Two unequal rooms joined by two doors

The hard box 0 < x < 11, 0 < y < 7 has a thin hard wall at x = 8, open for 1 < y < 3 and 4 < y < 6. Bound the lowest levels of the continuum −∇².

Bounds, including those on the lowest level's shift, are rounded outwards (lower ones down, upper ones up). Gaps, percentages and the shift come from the printed numbers.

Without the wall, the first levels are 170π²/5929 = 0.2830 and 317π²/5929 = 0.5277. With the doors shut, the first is 113π²/3136 = 0.3556331. At energy E, the mode sin qy with q = mπ/7 has κ = √(q² − E), and with unit value at the wall and zero at both ends, its slope drops there by D = κ(coth 8κ + coth 3κ).

Weinstein's method lowers the levels by relaxing ψ = 0 on the wall to the single condition ∫gψ dy = 0. Take g = 1 on (0, 0.75), 7 on (0.75, 1), 12 on (3, 3.25), 6 on (3.25, 3.75), 12 on (3.75, 4), 7 on (6, 6.25) and 1 on (6.25, 7), so that G = ∫g sin qy dy = [1 + 6 cos(3q/4) − 7 cos(q) + 12 cos(3q) − 6 cos(13q/4) + 6 cos(15q/4) − 12 cos(4q) + 7 cos(6q) − 6 cos(25q/4) − cos(7q)]/q. At E = 0.342:

m | κ | D | G | G²/D ≤
1 | 0.37494i | −2.442 | 10.495 | −45.10
3 | 1.2128 | 2.427 | −4.257 | 7.47
5 | 2.1665 | 4.333 | 10.9734 | 27.80
7 | 3.0867 | 6.173 | −2.546 | 1.06
9 | 3.9966 | 7.993 | 2.542 | 0.81
11 | 4.902 | 9.804 | −3.021 | 0.94
13 | 5.805 | 11.61 | −3.627 | 1.14
15 | 6.707 | 13.41 | 1.577 | 0.19
17 | 7.607 | 15.21 | −2.260 | 0.34
19 | 8.507 | 17.01 | 6.384 | 2.40

The modes that the table skips have G = 0. The later terms add at most 2.18, for a total of at most −0.77. A negative total means that the constraint removes the one level below E, so λ₁ ≥ 0.342. From above, let ψ solve −∇²ψ = Eψ in each room. Across the doors it is piecewise linear, with 0 at the ends and 5 at 1.5, 6 at 2, 6 at 2.5, 6 at 4.5, 6 at 5 and 5 at 5.5. Its transform is F = [−10 sin(q) + 8 sin(3q/2) + 2 sin(2q) + 12 sin(5q/2) − 12 sin(3q) − 12 sin(4q) + 12 sin(9q/2) + 2 sin(5q) + 8 sin(11q/2) − 10 sin(6q)]/q². At E = 0.345:

m | κ | D | F | F²D ≤
1 | 0.378919i | −3.2476 | 13.1589 | −562.3
3 | 1.2115 | 2.425 | 5.558 | 75.0
5 | 2.16576 | 4.3315 | −9.6264 | 401.4
7 | 3.086 | 6.172 | 0.811 | 4.1
9 | 3.9963 | 7.993 | 0.700 | 4.0
11 | 4.9017 | 9.803 | 0.331 | 1.1
13 | 5.805 | 11.61 | 1.779 | 36.8
15 | 6.706 | 13.41 | −1.336 | 24.0
17 | 7.607 | 15.21 | −0.139 | 0.3
19 | 8.507 | 17.01 | −0.157 | 0.5

The modes that the table skips have F = 0. The later terms add at most 10.5, for a total of at most −4.6. This has the sign of ∫|∇ψ|² − Eψ², so λ₁ ≤ 0.345. With several functions of each kind the sums become matrices, whose negative eigenvalues count the levels. The first row below starts afresh, with a constant g on each piece of wall and a single hat function in each door, and later rows subdivide these, most finely near the wall's tips.

functions g, ψ | λ₁ | λ₂ | λ₃ | λ₄ | λ₁'s gap/shift | time
3, 2 | 0.3406 to 0.3471 | 0.734 to 0.775 | 0.921 to 0.944 | 1.056 to 1.132 | 52% | 90 ms
10, 10 | 0.3422 to 0.3440 | 0.745 to 0.756 | 0.9341 to 0.9378 | 1.073 to 1.092 | 14% | 0.2 s
20, 18 | 0.34287 to 0.34333 | 0.7489 to 0.7518 | 0.9355 to 0.9366 | 1.079 to 1.085 | 3.7% | 0.2 s
44, 38 | 0.343073 to 0.343112 | 0.7501 to 0.7505 | 0.9359 to 0.9361 | 1.081 to 1.083 | 0.31% | 0.5 s

The shift of λ₁ from the shut room is 0.01252 to 0.01257, and the table divides by the first. That is 17% of what removing the wall would give, with 57% of it open.